Two unequal rooms joined by three doors

The hard box 0 < x < 3, 0 < y < 5 has a thin hard wall at x = 2, open for 0 < y < 1, 2 < y < 3 and 4 < y < 5. Bound the lowest levels of the continuum −∇².

Bounds, including those on the lowest level's shift, are rounded outwards (lower ones down, upper ones up). Gaps, percentages and the shift come from the printed numbers.

Without the wall, the first levels are 34π²/225 = 1.491 and 61π²/225 = 2.676. With the doors shut, the first is 29π²/100 = 2.86219. At energy E, the mode sin qy with q = mπ/5 has κ = √(q² − E), and with unit value at the wall and zero at both ends, its slope drops there by D = κ(coth 2κ + coth κ).

Weinstein's method lowers the levels by relaxing ψ = 0 on the wall to the single condition ∫gψ dy = 0. Take g = 6 on (1, 1.25), 5 on (1.25, 1.75), 12 on (1.75, 2), 12 on (3, 3.25), 5 on (3.25, 3.75) and 6 on (3.75, 4), so that G = ∫g sin qy dy = [6 cos(q) − cos(5q/4) + 7 cos(7q/4) − 12 cos(2q) + 12 cos(3q) − 7 cos(13q/4) + cos(15q/4) − 6 cos(4q)]/q. At E = 2.56:

m | κ | D | G | G²/D ≤
1 | 1.47147i | −7.163 | 11.512 | −18.50
3 | 0.9965 | 2.345 | 1.748 | 1.31
5 | 2.704 | 5.432 | −7.858 | 11.37
7 | 4.097 | 8.196 | 3.748 | 1.72
9 | 5.424 | 10.85 | −2.051 | 0.39
11 | 6.724 | 13.45 | 2.341 | 0.41
13 | 8.010 | 16.02 | 1.828 | 0.21
15 | 9.288 | 18.58 | −5.020 | 1.36
17 | 10.56 | 21.12 | 2.633 | 0.33
19 | 11.83 | 23.66 | −0.222 | 0.01

The modes that the table skips have G = 0. The later terms add at most 0.66, for a total of at most −0.73. A negative total means that the constraint removes the one level below E, so λ₁ ≥ 2.56. From above, let ψ solve −∇²ψ = Eψ in each room. Across the doors it is piecewise linear, with 0 at the ends and 1 at 0.5, 3 at 2.5 and 1 at 4.5. Its transform is F = [4 sin(q/2) − 2 sin(q) − 6 sin(2q) + 12 sin(5q/2) − 6 sin(3q) − 2 sin(4q) + 4 sin(9q/2)]/q². At E = 2.68:

m | κ | D | F | F²D ≤
1 | 1.5117i | −12.64 | 1.794 | −40.68
3 | 0.9344 | 2.255 | −0.641 | 0.93
5 | 2.6813 | 5.388 | 2.0264 | 22.13
7 | 4.0822 | 8.167 | −0.454 | 1.69
9 | 5.413 | 10.83 | 0.883 | 8.45
11 | 6.715 | 13.43 | −0.591 | 4.70
13 | 8.002 | 16.00 | 0.132 | 0.28
15 | 9.282 | 18.56 | −0.2252 | 0.95
17 | 10.555 | 21.11 | 0.020 | 0.01
19 | 11.825 | 23.65 | −0.005 | 0.01

The modes that the table skips have F = 0. The later terms add at most 1.13, for a total of at most −0.4. This has the sign of ∫|∇ψ|² − Eψ², so λ₁ ≤ 2.68. With several functions of each kind the sums become matrices, whose negative eigenvalues count the levels. The first row below starts afresh, with a constant g on each piece of wall and a single hat function in each door, and later rows subdivide these, most finely near the wall's tips.

functions g, ψ | λ₁ | λ₂ | λ₃ | λ₄ | λ₁'s gap/shift | time
2, 3 | 2.49 to 2.68 | 3.81 to 3.95 | 4.66 to 5.61 | 6.78 to 7.85 | 73% | 0.1 s
8, 7 | 2.571 to 2.635 | 3.860 to 3.904 | 5.36 to 5.51 | 7.09 to 7.52 | 25% | 0.2 s
16, 17 | 2.592 to 2.609 | 3.873 to 3.884 | 5.421 to 5.457 | 7.24 to 7.35 | 6.5% | 0.3 s
36, 41 | 2.5999 to 2.6012 | 3.877 to 3.879 | 5.437 to 5.441 | 7.290 to 7.299 | 0.50% | 0.6 s

The shift of λ₁ from the shut room is 0.2609 to 0.2623, and the table divides by the first. That is 19% of what removing the wall would give, with 60% of it open.